Stability against breakup of an exciton on a neutral donor with hole mass 5 and electron mass 1

Four point charges move in continuous three-dimensional space, with H = Σ pᵢ²/2mᵢ + Σᵢ<ⱼ qᵢqⱼ/rᵢⱼ and ħ = 1. Particles 1 to 4 have charges +1, +1, −1, −1 and masses ∞, 5, 1, 1. E is the bottom of the spectrum, with identical particles symmetric in space. Labels such as 13 name groups of particles. Is there a bound state, and by how much?

All bounds are rounded outwards (lower ones down, upper ones up), with T and the required −V rounded up. Percentages come from the printed numbers and, except the first trial function's, are rounded down.

By the HVZ theorem the continuum starts at the lowest breakup into two fragments. A trial energy proves binding only against lower bounds on those. A fragment with no attraction counts as 0, and a pair with attraction −g/r and ν = 1/mᵢ + 1/mⱼ has −g²/(2ν). Triples are bounded below by a verified local energy (Barta) or by their pairs. Upper bounds come from Gaussians or from their own breakups. Rounded outwards:
13, 14: g = 1, ν = 1, energy −0.5
23, 24: g = 1, ν = 1.2, energy [−0.41667, −0.41666]
123, 124: [−0.51866, −0.51669], at least 3.3% below its pair 13
134: [−0.53050, −0.52774], at least 5.5% below its pair 13
234: [−0.43894, −0.43649], at least 4.7% below its pair 23

The breakups, up to symmetry, are:
fragments | their charges | energy
13 + 24 | 0, 0 | [−0.91667, −0.91666]
134 + 2 | −1, +1 | [−0.53050, −0.52774]
123 + 4 | +1, −1 | [−0.51866, −0.51669]
234 + 1 | −1, +1 | [−0.43894, −0.43649]
12 + 34 | +2, −2 | 0
The lowest is 13 + 24.

A first trial function is exp(−Σ aᵢⱼrᵢⱼ²), with a₁₃ = a₁₄ = 0.13, a₂₃ = a₂₄ = 0.081 and the rest zero. Its kinetic energy is (3/2)Σaν ≈ (3/2)(2 × 0.13 × 1 + 2 × 0.081 × 1.2) ≈ 0.682. Each ⟨1/r⟩ is √(8/(πΩ)), where Ω is the pair's resistance in a network of conductances aᵢⱼ: Ω₁₂ = 10.02, Ω₁₃ = Ω₁₄ = 6.216, Ω₂₃ = Ω₂₄ = 8.543, Ω₃₄ = 9.479. The potential energy is 0.5041 − 2 × 0.6401 − 2 × 0.5460 + 0.5183 ≈ −1.350. The total, about −0.668, is 27% short of −0.91667.

Sums of such Gaussians, symmetrized and with every aᵢⱼ locally optimized as a random search adds terms, under a growing cap on their widths, give in ball arithmetic the upper bounds U. Margins are relative, and rounded down.
Gaussians | U | margin below −0.91667 | seconds
1 | −0.793 | −13.5% | 0.02
3 | −0.914 | −0.292% | 0.05
8 | −0.974 | 6.25% | 0.2
20 | −0.98845 | 7.83% | 0.6
60 | −0.99125 | 8.13% | 2.5
200 | −0.99148 | 8.16% | 10

U first passes −0.91667 with eight Gaussians. The system is bound, by at least 0.0748. A separate comparison with the clamped-nuclei curve of H₂ gives E ≥ −1.0610, so the binding energy is at most 0.145.

In the last trial state (⟨1/r⟩ is rounded so as to raise the energy, and ⟨r⟩ is uncertified):
pairs | qᵢqⱼ | ⟨1/r⟩ | ⟨r⟩ | ⟨r⟩ of the pair alone
12 | +1 | 0.52032 | 2.23 | –
13, 14 | −1 | 0.79705 | 1.91 | 1.50
23, 24 | −1 | 0.68802 | 2.14 | 1.80
34 | +1 | 0.46687 | 2.76 | –
Its potential energy is thus V ≤ −1.9829, and its kinetic energy is found to be T ≤ 0.49533/m₂ + 0.44622/m₃ + 0.44622/m₄. For other masses the same state, best dilated, gives E ≤ −V²/(4T). That proves binding if it's below each breakup whose fragments don't have opposite charges, since a 1/r tail binds any that do. For example:
change | T | E ≤ | those breakups ≥ | verdict
m₂ × 0.5 | 1.0906 | −0.9013 | −0.8572 (13 + 24) | bound
m₂ × 0.9 | 1.0026 | −0.9804 | −0.9091 (13 + 24) | bound
m₂ × 1.1 | 0.98250 | −1.0004 | −0.9231 (13 + 24) | bound
m₂ × 2 | 0.94198 | −1.0435 | −0.9546 (13 + 24) | bound
m₃ × 0.5 | 1.4378 | −0.6836 | −0.7273 (14 + 23) | undecided
m₃ × 0.9 | 1.0411 | −0.9441 | −0.8814 (14 + 23) | bound
m₃ × 1.1 | 0.95095 | −1.0336 | −0.9667 (13 + 24) | bound
m₃ × 2 | 0.76840 | −1.2792 | −1.4167 (13 + 24) | undecided
m₃ and m₄ × 0.5 | 1.8840 | −0.5217 | −0.4773 (13 + 24) | bound
m₃ and m₄ × 0.9 | 1.0907 | −0.9012 | −0.8314 (13 + 24) | bound
m₃ and m₄ × 1.1 | 0.91038 | −1.0797 | −1.0009 (13 + 24) | bound
m₃ and m₄ × 2 | 0.54529 | −1.8026 | −1.7143 (13 + 24) | bound
At the original masses it's enough that −V ≥ 1.9068 > √(4 × 0.99151 × 0.91667). The repulsions add up to at most 0.9872 and can only raise thresholds, so they could all be 7.7% stronger.

Suppose that only one level of the trial state's symmetry lay below ρ = −0.91667, which isn't proved. With the state's variance of 0.0171 and ρ − U ≥ 0.0748, Temple's inequality would give E ≥ −0.9914843 − 0.0171/0.0748 ≥ −1.221, no better than −1.0610. A further calculation, which weights the residual by the inverse kinetic energy (Lehmann and Goerisch), would give −0.991690. Without the hypothesis, this shows only that some level lies between that value and ρ.